Spin-3/2 Ising model on the breathing kagome lattice, with J₁, J₂, J₃ and D

The infinite breathing kagome lattice has sites (0,0), (2,0), (0,2), repeated with periods (5,0) and (0,5), with metric R² = x² + xy + y². Each site has a doubled spin S = ±1 or ±3, and H = Σ J SᵢSⱼ + Σ D Sᵢ², counting each pair once, with couplings labelled by symmetry class.

class | R² | example | pairs per site
1 | 4 | (0,0) to (2,0) | 1
2 | 9 | (−3,0) to (0,0) | 1
3 | 19 | (−3,0) to (0,2) | 2

Bound the ground-state energy per site, E₀, for (J₁, J₂, J₃, D) = (3, 1, 1, 3), (3, 1, −1, 1), (−5, 2, 1, 1) and (4, −1, 1, 2).

With spatial averages Q = ⟨S²⟩ and C = ⟨SᵢSⱼ⟩, the energy per site is E = J₁C₁ + J₂C₂ + 2J₃C₃ + DQ. An inequality that holds in every state of a small cluster can be averaged over all the cluster's symmetry images. That makes it a linear constraint on these moments in any configuration, periodic or not. Below, a, b, c, … are the values on a cluster's sites, in order, and brackets give the classes of their pairs. Each step adds a constraint that the last optimum violates, and minimizes E again. The steps were picked from a wider search, with the final certificate known.

For (3, 1, 1, 3), E = 3Q + 3C₁ + C₂ + 2C₃. Term by term, E ≥ −51 at the moments (Q, C₁, C₂, C₃) = (1, −9, −9, −9).
On the pair a (0,0), b (2,0) [in class 1], ⟨(a+b)²⟩ = 2Q + 2C₁, so L₁ = Q + C₁ ≥ 0. It was −8 at the last optimum; now linear programming gives E ≥ −27 at (1, −1, −9, −9).
On (−3,0), (0,0) [in class 2], ⟨(a+b)²⟩ = 2Q + 2C₂, so L₂ = Q + C₂ ≥ 0. It was −8, but (9, −9, −9, −9) still reaches −27.
On the equilateral triangle a (0,0), b (2,0), c (0,2) [all pairs in class 1], ⟨(a+b+c)²⟩ = 3Q + 6C₁ ≥ 1, as the sum is odd, so L₃ = −1 + 3Q + 6C₁ ≥ 0. It was −28; now E ≥ −17 at (1, −1/3, −1, −9).
On (5,0), (0,2), (2,5) [all pairs in class 3], (a+b+c)² ≥ 1 gives L₄ = −1 + 3Q + 6C₃ ≥ 0. It was −52; now E ≥ −11/3 at (9, −13/3, −9, −13/3).
On (0,−3), (−3,0), (0,0) [all pairs in class 2], (a+b+c)² ≥ 1 gives L₅ = −1 + 3Q + 6C₂ ≥ 0. It was −28; now E ≥ 1 at (1, −1/3, −1/3, −1/3).
The certificate is E − 1 = (1/2)L₃ + (1/3)L₄ + (1/6)L₅, in which no term is negative. From above, a search of periodic cells suggests S = −3 where x − y ≡ 0 mod 5; S = +3 for 3; otherwise S = −1 (3-site cell). Per cell SᵢSⱼ sums to −9 over 3, −9 over 3 and −18 over 6 pairs, and the moments are (19/3, −3, −3, −3), so E₀ = 1.
Relative to the ordering energy (a uniformly random configuration’s energy minus this one’s), 15 − 1 = 14, the gap went 371%, 200%, 200%, 129%, 33%, 0, and dropping one constraint reopens it to 100% (L₃), 124% (L₄) or 33% (L₅). In this structure (0,0) and its periodic copies can each change at no cost, and no two share a term, so the residual entropy is at least (1/3) ln 2 per site.

For (3, 1, −1, 1), E = Q + 3C₁ + C₂ − 2C₃. With L₁ to L₅, E ≥ −79/3 at (9, −13/3, −13/3, 9).
On the sites of L₃, ab + ac + bc ≥ −9 in all 4³ states, so L₆ = 3 + C₁ ≥ 0. It was −4/3; now E ≥ −71/3 at (19/3, −3, −3, 9).
On (−3,0), (0,2) [in class 3], ⟨(a−b)²⟩ = 2Q − 2C₃, so L₇ = Q − C₃ ≥ 0. It was −8/3; now E ≥ −67/3 at (9, −3, −13/3, 9).
On the sites of L₅, ab + ac + bc ≥ −9 in all 4³ states, so L₈ = 3 + C₂ ≥ 0. It was −4/3; now E ≥ −21 at (9, −3, −3, 9).
The certificate is E + 21 = 3L₆ + L₇ + L₈ + (9 − C₃). Take S = +3 where x − y ≡ 0, 7, 8 mod 15; otherwise S = −3 (9-site cell). Per cell SᵢSⱼ sums to −27 over 9, −27 over 9 and 162 over 18 pairs, which matches the optimum, so E₀ = −21.
Relative to the ordering energy, 5 + 21 = 26, the gap went 21%, 10%, 5.1%, 0, and dropping one constraint reopens it to 15% (L₆), 10% (L₇) or 5.1% (L₈). For general couplings the multipliers are J₁ on L₆, D on L₇, J₂ on L₈ and −2J₃ − D on (9 − C₃). Varying J₂ alone, the proof holds for J₂ ≥ 0.

For (−5, 2, 1, 1), E = Q − 5C₁ + 2C₂ + 2C₃. With L₁ to L₈, E ≥ −152/3 at (19/3, 9, −3, −3).
On the sites of L₁, ⟨(a−b)²⟩ = 2Q − 2C₁, so L₉ = Q − C₁ ≥ 0. It was −8/3, but (9, 9, −3, −13/3) still reaches −152/3.
On the sites of L₄, ab + ac + bc ≥ −9 in all 4³ states, so L₁₀ = 3 + C₃ ≥ 0. It was −4/3; now E ≥ −48 at (9, 9, −3, −3).
The certificate is E + 48 = 2L₈ + L₉ + 2L₁₀ + 4(9 − C₁). Take S = −3 where y ≡ 0 mod 2; otherwise S = +3 (6-site cell). Per cell SᵢSⱼ sums to 54 over 6, −18 over 6 and −36 over 12 pairs, which matches the optimum, so E₀ = −48.
Relative to the ordering energy, 5 + 48 = 53, the gap went 5.0%, 5.0%, 0, and dropping one constraint reopens it to 5.0% (L₈), 5.0% (L₉) or 5.0% (L₁₀). As Q = 9 + L₉ − (9 − C₁), and Q ≤ 9 always, any configuration within ε of E₀ has 9 − (1/4)ε ≤ Q ≤ 9.

For (4, −1, 1, 2), E = 2Q + 4C₁ − C₂ + 2C₃. With L₁ to L₁₀, E ≥ −43/3 at (19/3, −3, 9, −3).
On the sites of L₂, ⟨(b−a)²⟩ = 2Q − 2C₂, so L₁₁ = Q − C₂ ≥ 0. It was −8/3; now E ≥ −35/3 at (19/3, −3, 19/3, −3).
The certificate is E + 35/3 = (1/3)L₃ + 2L₆ + 2L₁₀ + L₁₁. Take S = −3 where x − y ≡ 0 mod 3; S = +3 for 1; otherwise S = −1 (9-site cell). Per cell SᵢSⱼ sums to −27 over 9, 57 over 9 and −54 over 18 pairs, which matches the optimum, so E₀ = −35/3.
Relative to the ordering energy, 10 + 35/3 = 65/3, the gap went 12%, 0, and dropping one constraint reopens it to 12% (L₆) or 12% (L₁₁). Dropping just L₃ or L₁₀ costs nothing. The simpler choice of S = −3 where y ≡ 0, 7 mod 10; otherwise S = +3 (6-site cell) has moments (9, −3, 9, −3), so the certificate's nonzero term is L₃ = 8, and it lies (1/3)·8 = 8/3 above the lower bound.

The searches whose results were kept took 0.3 s.